Proving the ground-state spin of a dimer of σ-, π- and δ-bonded ions with 14 electrons as the crystal field varies

The cluster has eight orbitals and 14 electrons, with model parameters in eV:
- ions A and B: orbitals σ, π, π′ and δ at ε = 0; U = 3, J = 0.7
Each atom has Σ εᵢnᵢ + U Σ nᵢ↑nᵢ↓, plus Kanamori's (U − 5J/2)nᵢnⱼ − 2J Sᵢ·Sⱼ + J(c†ᵢ↑c†ᵢ↓cⱼ↓cⱼ↑ + h.c.) for each pair of its orbitals. The hopping −t Σσ (c†ᵢσ cⱼσ + h.c.) has t = 2 for A(σ)–B(σ); t = 1 for A(π)–B(π) and A(π′)–B(π′); t = 0.25 for A(δ)–B(δ).

Let H(λ) be this Hamiltonian with λ eV added to the levels of A(π′) and B(π′). E(S) is the finite model's lowest energy with 14 electrons and total spin S. Which spin is lowest at each point of 0 ≤ λ ≤ 3?

Lower bounds are rounded down (after a tiny safety margin that can shift even round values), intervals where the spin is proved are rounded inwards, and those that contain a crossing outwards. Percentages come from the printed intervals.

Values on a grid prove nothing in between, but each E is a minimum of functions linear in λ, and so is concave. It therefore lies above the chord through any two lower bounds, between their points, and below the straight line ⟨H(λ)⟩ of any one trial state, whose slope is that state's occupation of the raised orbitals. The lower bounds below come from verified Cholesky factorizations (the numbers of multiplets are 36 for S = 0 and 28 for S = 1; 0.1 s in all), and the lines from the lowest state at each point, rounded upwards.

λ | E(0) ≥ | line above E(0) | E(1) ≥ | line above E(1)
0 | 60.1496 | 60.1497 + 3.985λ | 60.4164 | 60.4165 + 3.1819λ
0.3 | 61.3433 | 60.1523 + 3.9701λ | 61.3164 | 60.4165 + 3.0001λ
1 | 63.8870 | 61.4536 + 2.4336λ | 63.4164 | 60.4165 + 3.0001λ
1.53 | 65.0103 | 61.8987 + 2.0339λ | 65.0064 | 60.4165 + 3.0001λ
1.6 | 65.1525 | 61.9063 + 2.029λ | 65.2164 | 60.4165 + 3.0001λ
3 | 67.9709 | 61.9506 + 2.0068λ | 68.9999 | 63.0001 + 2.0001λ

The lines above E(0) from λ = 1.6 and 3 meet at λ ≈ 1.9955, at a height of 65.9552. The rival chord, under E(1), is at 66.2852 there and clears both ends too, so S = 0 on that whole interval. Between λ = 0 and 0.3, the chord under E(1) minus the line 60.1497 + 3.985λ above E(0) goes from 0.2667 to −0.0288, which gives S = 0 from 0 up to 0.270. Between λ = 0.3 and 0, the chord under E(0) minus the line 60.4165 + 3.0001λ above E(1) goes from 0.02677 to −0.2669, which gives S = 1 from 0.3 down to 0.27266. The points were chosen one at a time, each near the middle of a long stretch that was still open. Using every interval's chords and the lines from its two ends, they decide this much:

point added | proved | share of the range left open
0 and 3 | S = 0 on (0, 0.23) and (1.8, 3) | 52%
1 | S = 0 on (0, 0.27) and (1.69, 3); S = 1 on (0.37, 1.49) | 10%
1.6 | S = 0 on (0, 0.27) and (1.535, 3); S = 1 on (0.362, 1.527) | 3.3%
0.3 | S = 0 on (0, 0.2722) and (1.5344, 3); S = 1 on (0.2727, 1.5279) | 0.23%
1.53 | S = 0 on (0, 0.27223) and (1.53432, 3); S = 1 on (0.27266, 1.53376) | 0.033%

The singlet and the triplet cross somewhere in 0.27223 ≤ λ ≤ 0.27266. At λ = 0.3 their lines' slopes are 3.9701 and 3.0001, so raising λ favours the triplet. The triplet and the singlet cross somewhere in 1.53376 ≤ λ ≤ 1.53432. At λ = 1.53 their lines' slopes are 3.0001 and 2.0339, so raising λ favours the singlet.